A one-dimensional cluster A₅B with contact forces

The real line holds five bosons A of mass 1 and a fixed centre B. H = Σpᵢ²/2mᵢ + Σgᵢⱼδ(xᵢ − xⱼ) over 15 pairs (ħ = 1), where g(AA) = −4 and g(AB) = −1. Is A₅B stable, and where is the bottom E of its spectrum?

Decimal bounds, including those on the margin of stability, are rounded outwards (lower ones down, upper ones up). Percentages come from the printed bounds.

A pair of reduced mass μ has the cusp exp(−κ|x|), with κ = −μg: κ(AA) = 4 × 1/2 = 2 and κ(AB) = 1 × 1 = 1. So A₂ is bound at −½ × 2 × 4 = −4 and AB is bound at −½ × 1 × 1 = −1/2.

Share each particle's kinetic energy equally among its attractive pairs (five for A), which then have reduced masses μ(AA) = 5/2 and μ(AB) = 5. That gives E ≥ −Σμg²/2 = −425/2 = −212.5000.

Barta: E is at least the least Hψ/ψ of any positive ψ. The product ψ of the 15 cusps cancels every δ, and decays in each gap at the rate a = Σκ of the pairs spanning it. With vᵢ = −∂ᵢ ln ψ/mᵢ, the three orderings up to reflection have
ordering | a | v | Hψ/ψ = −Σ½mv² | probability
AAAAAB | 9, 14, 15, 12, 5 | −9, −5, −1, 3, 7, 0 | −81/2 − 25/2 − 1/2 − 9/2 − 49/2 = −165/2 | 63/128
AAAABA | 9, 14, 15, 12, 9 | −9, −5, −1, 3, 0, 9 | −81/2 − 25/2 − 1/2 − 9/2 − 81/2 = −197/2 | 35/128
AAABAA | 9, 14, 15, 14, 9 | −9, −5, −1, 0, 5, 9 | −81/2 − 25/2 − 1/2 − 25/2 − 81/2 = −213/2 | 15/64
The least value, in AAABAA, proves E ≥ −213/2 = −106.5000. The probabilities go as 1/Πa, and averaging gives E ≤ −185/2 = −92.5000.

The v need not be a gradient. Squaring ∂ᵢ + mᵢvᵢ proves E ≥ −max Σ½mv² whenever the separation speeds of two neighbours, before and after their exchange, add up to at least −2g: 8 for AA and 2 for AB. The centre B keeps v = 0. The optimum rounds to this, with v reversed and negated in mirror images.
ordering | v | Σ½mv²
AAAAAB | −10.55, −6.55, −2.55, 1.45, 5.45, 0 | 96.25625
AAAABA | −9.77, −5.77, −1.77, 2.23, 0, 7.45 | 96.17705
AAABAA | −9, −5, −1, 0, 4.23, 8.23 | 96.3129
In AAABAA, for instance, AA has 2 × 4 = 8, AB has 1 + 1 = 2 with AABAAA and BA has 4.23 − 2.23 = 2 with AAAABA. Hence E ≥ −96.3129.

For an upper bound, let the rate in a gap depend freely on the two groups that it separates: a = 9 for A–A₄B, 9 for B–A₅, 14.4 for A₂–A₃B, 14.4 for AB–A₄ and 16.2 for A₃–A₂B.
ordering | probability, rounded to sum to 1 | v | Σ½mv² | contacts Σga
AAAAAB | 0.3334 | −9, −5.4, −1.8, 1.8, 5.4, 0 | 72.90 | −36 − 57.6 − 64.8 − 57.6 − 9 = −225
AAAABA | 0.3333 | −9, −5.4, −1.8, 1.8, 0, 9 | 98.82 | −36 − 57.6 − 64.8 − 14.4 − 9 = −181.8
AAABAA | 0.3333 | −9, −5.4, −1.8, 0, 5.4, 9 | 111.8 | −36 − 57.6 − 16.2 − 14.4 − 36 = −160.2
The unrounded entries give E ≤ −94.5000, and sums of 3, 8 and 24 such functions, which lack in–out correlation between identical particles, give −94.6279, −94.7454 and −94.8689 (1.1 s).

Against E ≤ −94.8689, relative gaps are 124% for shared kinetic energy, 12% for Barta and 1.5% for the unrounded v, whose bound is −96.2525 (10 ms). Uncertified, the optimum's multipliers (and the trial state) give probability 0.434 (0.349) to AAABAA, 0.357 (0.342) to AAAABA and 0.209 (0.309) to AAAAAB, while ⟨δ⟩ is 4.25 (4.21) for AA and 4.53 (4.24) for AB.

The same bound on the fragments gives thresholds of −80 for B + A₅, at least −50.0589 for A + A₄B, −81/2 for AB + A₄, at least −25.4092 for A₂ + A₃B and at least −22.2500 for A₃ + A₂B. So A₅B is stable, by at least 14.8689 and at most 16.2525, against B + A₅.